An entropy bound for a polygonal well

(a) A particle in the plane has H = −∇² + N² (ħ²/2m = 1), where N = max[|2x − 2y|, |3x − 2y|, |2x|]. Enclose its lowest energy E₀.
(b) As in (a), with N = max[|2y − 3x|, |y − 3x|, |−2x|, |2x − 2y|].
(c) As in (a), with N = max[|y − 4x|, |2x − 2y|, |3x − 2y|].

Bounds are rounded outwards (lower ones down, upper ones up). Percentage gaps come from the rounded numbers as printed.

(a) Cut the polygon N ≤ 1 into triangles from the origin, which come in opposite pairs. Half of the polygon's sides are
  2x − 2y = 1 from (−1/2, −1) to (0, −1/2): area 1/8, |∇N|² = 8
  3x − 2y = 1 from (0, −1/2) to (1/2, 1/4): area 1/8, |∇N|² = 13
  2x = 1 from (1/2, 1/4) to (1/2, 1): area 3/16, |∇N|² = 4
So its area is A = 2(1/8 + 1/8 + 3/16) = 7/8, and |∇N|² has the mean μ = 2(1 + 13/8 + 3/4)/(7/8) = 54/7.

The logarithmic Sobolev inequality and Gibbs's principle give βE₀ ≥ 2 + ln(πβ/Z) for every β > 0, where Z = ∫exp(−βN²) = A/β. The best β makes the right side 2. The logarithmic Sobolev bound is E₀ ≥ 2√(π/A) = 2√(8π/7) = 4√14·√π/7 > 3.78.

A maximum exceeds an average, so N² ≥ (4/5)(3x − 2y)² + (1/5)(2x)² = 8x² − 48xy/5 + 16y²/5. With that oscillator's matrix M, E₀ ≥ √(tr M + 2√det M) = √(56/5 + 2√(64/25)) = 6√10/5 > 3.79, which is better.

The state exp(−aN²/2) has the energy μa + 1/a. The best width of the trial state gives E₀ ≤ 2√μ = 2√(54/7) = 6√42/7 < 5.56.

So 3.79 ≤ E₀ ≤ 5.56, a gap of 32% of the upper bound. A grid gives about 4.54 (uncertified).

(b) Half of the polygon's sides are
  2y − 3x = 1 from (0, 1/2) to (−1/3, 0): area 1/12, |∇N|² = 13
  y − 3x = 1 from (−1/3, 0) to (−1/2, −1/2): area 1/12, |∇N|² = 10
  −2x = 1 from (−1/2, −1/2) to (−1/2, −1): area 1/8, |∇N|² = 4
  2x − 2y = 1 from (−1/2, −1) to (0, −1/2): area 1/8, |∇N|² = 8
So its area is A = 2(1/12 + 1/12 + 1/8 + 1/8) = 5/6, and |∇N|² has the mean μ = 2(13/12 + 5/6 + 1/2 + 1)/(5/6) = 41/5.

The logarithmic Sobolev bound is E₀ ≥ 2√(π/A) = 2√(6π/5) = 2√30·√π/5 > 3.88.

A maximum exceeds an average, so N² ≥ (2/3)(2y − 3x)² + (1/3)(y − 3x)² = 9x² − 10xy + 3y². With that oscillator's matrix M, E₀ ≥ √(tr M + 2√det M) = √(12 + 2√2) > 3.85, which is worse.

The best width of the trial state gives E₀ ≤ 2√μ = 2√(41/5) = 2√205/5 < 5.73.

So 3.88 ≤ E₀ ≤ 5.73, a gap of 32% of the upper bound. A grid gives about 4.68 (uncertified).

(c) Half of the polygon's sides are
  y − 4x = 1 from (−1/5, 1/5) to (−1/2, −1): area 3/20, |∇N|² = 17
  2x − 2y = 1 from (−1/2, −1) to (0, −1/2): area 1/8, |∇N|² = 8
  3x − 2y = 1 from (0, −1/2) to (1/5, −1/5): area 1/20, |∇N|² = 13
So its area is A = 2(3/20 + 1/8 + 1/20) = 13/20, and |∇N|² has the mean μ = 2(51/20 + 1 + 13/20)/(13/20) = 168/13.

The logarithmic Sobolev bound is E₀ ≥ 2√(π/A) = 2√(20π/13) = 4√65·√π/13 > 4.39.

A maximum exceeds an average, so N² ≥ (2/3)(y − 4x)² + (1/3)(3x − 2y)² = 41x²/3 − 28xy/3 + 2y². With that oscillator's matrix M, E₀ ≥ √(tr M + 2√det M) = √(47/3 + 2√(50/9)) = √(47/3 + 10√2/3) > 4.51, which is better.

The best width of the trial state gives E₀ ≤ 2√μ = 2√(168/13) = 4√546/13 < 7.19.

So 4.51 ≤ E₀ ≤ 7.19, a gap of 37% of the upper bound. A grid gives about 5.44 (uncertified).